LiHe⁴⁺ at a bond length of 3, lowest π state: a lower bound from the local energy of a combination of Slater functions

An electron moves around these fixed nuclei, with positions (x, y, z) in bohr:
  1: charge 3 at (0, 0, −0.69)
  2: charge 2 at (0, 0, 2.31)
E is the lowest level that is odd in x. In atomic units, without the constant repulsion between the nuclei, H = −∇²/2 + V, where V is the sum over the nuclei of −(charge)/(distance from the nucleus). The lowest such state is χ = x times a positive function, as it has no nodes beyond those that its symmetry forces. Since ∇²χ = 0, ∇²(χf) = χΔf, where Δf = ∇²f + 2∇χ·∇f/χ.
A variational calculation with many Gaussians gives E ≈ −1.7813 (computed). The task is to prove a lower bound without a basis set.

Terms that are alike share a coefficient, and are written as sums:
  Σ is over all the nuclei
  Σ_A is over nucleus 1
  Σ_B is over nucleus 2
  Σ_K is over the pair (1, 2), 3.0 apart
Inside a sum, a is the electron's distance from the first nucleus and b from the second. So |∇a| = 1 and Δa = 4/a, and c = ∇a·∇b is the cosine of the angle between the directions to the two nuclei. Also r² = x² + y² + z².

For a positive function P, which may have cusps but no kink across a surface, the local energy of φ = χP is
  W = Hφ/φ = V − ΔP/(2P).
For any state ψ of this symmetry, integration by parts gives ⟨ψ|H − W|ψ⟩ = ∫|∇ψ − ψ∇φ/φ|²/2 ≥ 0, so E ≥ inf W (Barta's inequality). If P is a linear combination of fixed functions, W ≥ a given bound is one linear constraint on the coefficients for each point, so the best bound comes from linear programs, and needs no integrals. Only a few constraints are active. Adding a multiple of f to P changes W at the rate ((V − W)f − Δf/2)/P. The sum of these rates, weighted by the active constraints' Lagrange multipliers, is the rate at which the best bound starts to change, so it gives the coefficient's sign. The exception is an f that outgrows P far away, as a negative coefficient would then make P negative. Limits are for ε → 0⁺. Where W diverges, the constraint is that its leading coefficient is not negative, and the rates are those of that coefficient. The rates use the printed coefficients. Multipliers and optimized values are only computed. The multipliers add up to 1, apart from those where W diverges, and negligible ones are left out. “Proved” means that P > 0 and W ≥ the bound were verified for all configurations by interval arithmetic on boxes, with 1/r as a coordinate far away, and with each pole bounded through its coefficient. Proved bounds are rounded down, and the gaps and their percentages come from the bounds and E as printed.

Far away, W tends to −k²/2 if P falls off as exp(−kr), so the bound can only approach E if k ≤ √(−2E) ≈ 1.89. Start with equal orbitals on all the nuclei, P = Σ(exp(−1.6a)). At a nucleus, W has a pole with coefficient 3.2/P minus the charge. For one nucleus of each kind:
  nucleus 1: P ≈ 1.008, coefficient 0.175
  nucleus 2: P ≈ 1.008, coefficient 1.175
No pole is negative, and E ≥ −2.51 is proved, which leaves a gap of 0.73 to the computed E. W is lowest at (0, 0, 0.7), 1.4 from nucleus 1, which is constraint (1).

Each new term comes from a scan of simple ones, with exponents and constants sized from the variational calculation. Every candidate in turn is added, with all the coefficients roughly optimized, and is set aside if that fails or makes them very large. One of the rest is picked by how close its bound comes to the computed E, with a penalty for a long formula. The other candidates shown are sampled afterwards, favouring those that gain, but leaving out any that beat it or nearly tie. Pairs of the candidates shown are tried too, though some may be skipped. A pair is kept only if it looks clearly better than those tried that include the term picked and have no tiny coefficient. The search also tries dropping a term that it added earlier. These tries are reported only when they are adopted.

Round 1. About 60 candidates are tried for a term βf, including these:
  f = Σ_A(a exp(−3a)), Δf = Σ_A((4/a − 18 + 9a) exp(−3a)).
  f = Σ_K(exp(−0.8a − 0.8b)/(a + b)), Δf = Σ_K((−3.2/(a(a + b)) − 3.2/(b(a + b)) + 1.28(1 + c)/(a + b) − 4/(a(a + b)²) − 4/(b(a + b)²) + 3.2(1 + c)/(a + b)² + 4(1 + c)/(a + b)³) exp(−0.8a − 0.8b)).
  f = Σ_A(a exp(−4a)), Δf = Σ_A((4/a − 24 + 16a) exp(−4a)).
  f = Σ_B(exp(−1.6a)), Δf = Σ_B((2.56 − 6.4/a) exp(−1.6a)).
  f = Σ_B(exp(−3a)), Δf = Σ_B((9 − 12/a) exp(−3a)).
With all the coefficients optimized again:
  f | rate at (1) | best β | bound
  Σ_A(a exp(−3a)) | 0.0055 | no gain (meaning under about 1% of what is left to gain)
  Σ_K(exp(−0.8a − 0.8b)/(a + b)) | 0.35 | 7.1 | −1.94
  Σ_A(a exp(−4a)) | −0.038 | −1.1 | −2.47
  Σ_B(exp(−1.6a)) | −0.076 | −0.48 | −2.48
  Σ_B(exp(−3a)) | −0.072 | −0.30 | −2.49
Keep Σ_K(exp(−0.8a − 0.8b)/(a + b)), so that P = Σ(exp(−1.6a)) + β Σ_K(exp(−0.8a − 0.8b)/(a + b)).
With β = 7, E ≥ −1.936 is proved, which leaves a gap of 0.15.
At the optimum, the active constraint is:
  (1) (1.22, 0, −0.26), 1.3 from nucleus 1: multiplier 1

Round 2. About 60 candidates are tried for a term γf, including these:
  f = Σ_K(exp(−1.6b)/(1 + a)), Δf = Σ_K((−6.4/(b(1 + a)) + 2.56/(1 + a) − 4/(a(1 + a)²) + 3.2c/(1 + a)² + 2/(1 + a)³) exp(−1.6b)).
  f = Σ_K(a² exp(−1.6b)), Δf = Σ_K((10 − 6.4a²/b + 2.56a² − 6.4ac) exp(−1.6b)). It outgrows P far away, so γ ≥ 0.
  f = z² exp(−1.6√(5 + r²))/(5 + r²), Δf = (2/(5 + r²) − 14.4z²/((5 + r²)√(5 + r²)) − 18z²/(5 + r²)² + 2.56r²z²/(5 + r²)² + 8r²z²/((5 + r²)²√(5 + r²)) + 8r²z²/(5 + r²)³) exp(−1.6√(5 + r²)).
  f = z exp(−1.6√(5 + r²))/(5 + r²), Δf = (−11.2z/((5 + r²)√(5 + r²)) − 14z/(5 + r²)² + 2.56r²z/(5 + r²)² + 8r²z/((5 + r²)²√(5 + r²)) + 8r²z/(5 + r²)³) exp(−1.6√(5 + r²)).
  f = Σ_K(exp(−1.6a)/(1 + b)), Δf = Σ_K((−6.4/(a(1 + b)) + 2.56/(1 + b) − 4/(b(1 + b)²) + 3.2c/(1 + b)² + 2/(1 + b)³) exp(−1.6a)).
With all the coefficients optimized again:
  f | rate at (1) | best γ | bound
  Σ_K(exp(−1.6b)/(1 + a)) | −0.019 | −3.8 | −1.858
  Σ_K(a² exp(−1.6b)) | −0.35 | no gain
  z² exp(−1.6√(5 + r²))/(5 + r²) | −0.011 | −3.0 | −1.907
  z exp(−1.6√(5 + r²))/(5 + r²) | −0.0045 | −0.57 | −1.934
  Σ_K(exp(−1.6a)/(1 + b)) | 0.030 | 7.2 | −1.901
Keep Σ_K(exp(−1.6b)/(1 + a)), so that P = Σ(exp(−1.6a)) + β Σ_K(exp(−0.8a − 0.8b)/(a + b)) + γ Σ_K(exp(−1.6b)/(1 + a)).
With γ = −3.8 and β = 7, E ≥ −1.859 is proved, which leaves a gap of 0.078.
At the optimum, the active constraints are:
  (1) (1.5, 0, −0.2), 1.6 from nucleus 1: multiplier 0.98
  (2) (0.6, 0, 1.9), 0.73 from nucleus 2: multiplier 0.02

Round 3. About 55 candidates are tried for a term δf, including these:
  f = Σ_K(a² exp(−1.6b)). It outgrows P far away, so δ ≥ 0.
  f = Σ_K(exp(−1.28a − 0.32b)), Δf = Σ_K((−5.12/a − 1.28/b + 0.1024(17 + 8c)) exp(−1.28a − 0.32b)).
  f = exp(−3√(5 + r²)), Δf = (9r²/(5 + r²) + 3r²/((5 + r²)√(5 + r²)) − 15/√(5 + r²)) exp(−3√(5 + r²)).
  f = Σ_A(a² exp(−1.6a)), Δf = Σ_A((10 − 12.8a + 2.56a²) exp(−1.6a)). It outgrows P far away, so δ ≥ 0.
One more from the sample is left out, because its weighted sum of rates is unreliable.
With all the coefficients optimized again:
  f | rates at (1), (2) | weighted sum | best δ | bound
  Σ_K(a² exp(−1.6b)) | −0.48, −0.71 | −0.48 | no gain
  Σ_K(exp(−1.28a − 0.32b)) | 0.068, −0.17 | 0.063 | 0.27 | −1.846
  exp(−3√(5 + r²)) | 0.0012, −0.0016 | 0.0011 | 7.9 | −1.852
  Σ_A(a² exp(−1.6a)) | 0.069, −1.2 | 0.044 | no gain
Keep Σ_K(exp(−1.28a − 0.32b)), so that P = Σ(exp(−1.6a)) + β Σ_K(exp(−0.8a − 0.8b)/(a + b)) + γ Σ_K(exp(−1.6b)/(1 + a)) + δ Σ_K(exp(−1.28a − 0.32b)).
With δ = 0.27, γ = −3.5 and β = 6.3, E ≥ −1.848 is proved, which leaves a gap of 0.067.
At the optimum, the active constraints are:
  (1) (0.9, 0, −0.6), 0.90 from nucleus 1: multiplier 0.64
  (2) (1.8, 0, 0.9), 2.3 from nucleus 2: multiplier 0.23
  (3) (1.3, 0, 1.6), 1.5 from nucleus 2: multiplier 0.13

Round 4. So far k = 1.6. Try other values in P = Σ(exp(−ka)) + β Σ_K(exp(−0.5ka − 0.5kb)/(a + b)) + γ Σ_K(exp(−kb)/(1 + a)) + δ Σ_K(exp(−0.8ka − 0.2kb)), optimizing the coefficients for each:
  k = 1.3: −2.206
  k = 1.5: −1.904
  k = 1.6: −1.846
  k = 1.7: −1.850
  k = 1.8: −1.915
So k stays at 1.6.

Round 5. About 55 candidates are tried for a term ηf, including these:
  f = Σ_K(exp(−1.6b)/(5 + a)), Δf = Σ_K((−6.4/(b(5 + a)) + 2.56/(5 + a) − 4/(a(5 + a)²) + 3.2c/(5 + a)² + 2/(5 + a)³) exp(−1.6b)).
  f = Σ_A(exp(−1.6a)), Δf = Σ_A((2.56 − 6.4/a) exp(−1.6a)).
  f = Σ_K(b² exp(−1.6a)), Δf = Σ_K((10 − 6.4b²/a + 2.56b² − 6.4bc) exp(−1.6a)). It outgrows P far away, so η ≥ 0.
  f = Σ_A(exp(−1.6a)/(5 + a)), Δf = Σ_A((−6.4/(a(5 + a)) + 2.56/(5 + a) − 4/(a(5 + a)²) + 3.2/(5 + a)² + 2/(5 + a)³) exp(−1.6a)).
  f = Σ_K(exp(−0.8a − 0.8b)), Δf = Σ_K((−3.2/a − 3.2/b + 1.28(1 + c)) exp(−0.8a − 0.8b)).
With all the coefficients optimized again:
  f | rates at (1), (2), (3) | weighted sum | best η | bound
  Σ_K(exp(−1.6b)/(5 + a)) | −0.00814, −0.00611, 0.0467 | −0.00054 | −2.3 | −1.845
  Σ_A(exp(−1.6a)) | 0.094, −0.083, −0.13 | 0.024 | 0.78 | −1.841
  Σ_K(b² exp(−1.6a)) | −1.3, −1.8, −1.2 | −1.4 | no gain
  Σ_A(exp(−1.6a)/(5 + a)) | 0.025, −0.017, −0.020 | 0.0095 | 18 | −1.833
  Σ_K(exp(−0.8a − 0.8b)) | −0.077, 0.13, 0.18 | 0.0040 | no gain
Keep Σ_A(exp(−1.6a)/(5 + a)), so that P = Σ(exp(−1.6a)) + β Σ_K(exp(−0.8a − 0.8b)/(a + b)) + γ Σ_K(exp(−1.6b)/(1 + a)) + δ Σ_K(exp(−1.28a − 0.32b)) + η Σ_A(exp(−1.6a)/(5 + a)).
With η = 20, δ = 7, γ = 0.5 and β = 18, E ≥ −1.834 is proved, which leaves a gap of 0.053.
At the optimum, the active constraints are:
  (1) (1.9, 0, 1.4), 2.1 from nucleus 2: multiplier 0.56
  (2) (1, 0, −0.8), 1.0 from nucleus 1: multiplier 0.44

Round 6. The term Σ_K(exp(−1.6b)/(1 + a)) now adds little, as the others alone can reach −1.833.
Drop it, so that P = Σ(exp(−1.6a)) + β Σ_K(exp(−0.8a − 0.8b)/(a + b)) + δ Σ_K(exp(−1.28a − 0.32b)) + η Σ_A(exp(−1.6a)/(5 + a)).
With η = 20, δ = 7 and β = 19, E ≥ −1.834 is proved, which leaves a gap of 0.053.
At the optimum, the active constraints are:
  (1) (1.9, 0, 1.4), 2.1 from nucleus 2: multiplier 0.55
  (2) (1, 0, −0.8), 1.0 from nucleus 1: multiplier 0.45

Round 7. About 55 candidates are tried for a term γf, including these:
  f = Σ_K(ab exp(−2a − 2b)), Δf = Σ_K((4a/b + 4b/a − 12a − 12b + 2c + 8ab − 4ac − 4bc + 8abc) exp(−2a − 2b)).
  f = Σ_B(a² exp(−1.6a)), Δf = Σ_B((10 − 12.8a + 2.56a²) exp(−1.6a)). It outgrows P far away, so γ ≥ 0.
  f = Σ_K(a exp(−1.6b)), Δf = Σ_K((4/a − 6.4a/b + 2.56a − 3.2c) exp(−1.6b)). It outgrows P far away, so γ ≥ 0.
  f = Σ_K(exp(−1.5a − 1.5b)), Δf = Σ_K((−6/a − 6/b + 4.5 + 4.5c) exp(−1.5a − 1.5b)).
  f = Σ_K(exp(−1.6a)/(1 + b)).
With all the coefficients optimized again:
  f | rates at (1), (2) | weighted sum | best γ | bound
  Σ_K(ab exp(−2a − 2b)) | −0.00080, −0.00031 | −0.00058 | −53 | −1.823
  Σ_B(a² exp(−1.6a)) | 0.28, −0.052 | 0.13 | 0.15 | −1.826
  Σ_K(a exp(−1.6b)) | −0.011, −0.011 | −0.011 | no gain
  Σ_K(exp(−1.5a − 1.5b)) | −0.0015, −0.0010 | −0.0013 | −41 | −1.812
  Σ_K(exp(−1.6a)/(1 + b)) | −0.0039, 0.0021 | −0.0012 | −5.5 | −1.829
Keep Σ_K(exp(−1.5a − 1.5b)), so that P = Σ(exp(−1.6a)) + β Σ_K(exp(−0.8a − 0.8b)/(a + b)) + δ Σ_K(exp(−1.28a − 0.32b)) + η Σ_A(exp(−1.6a)/(5 + a)) + γ Σ_K(exp(−1.5a − 1.5b)).
With γ = −40, η = 40, δ = 12 and β = 36, E ≥ −1.813 is proved, which leaves a gap of 0.032.

In all, P = Σ(exp(−1.6a)) + 36 Σ_K(exp(−0.8a − 0.8b)/(a + b)) + 12 Σ_K(exp(−1.28a − 0.32b)) + 40 Σ_A(exp(−1.6a)/(5 + a)) − 40 Σ_K(exp(−1.5a − 1.5b))
gives E ≥ −1.813. The gap is 1.8% of the binding energy, −E.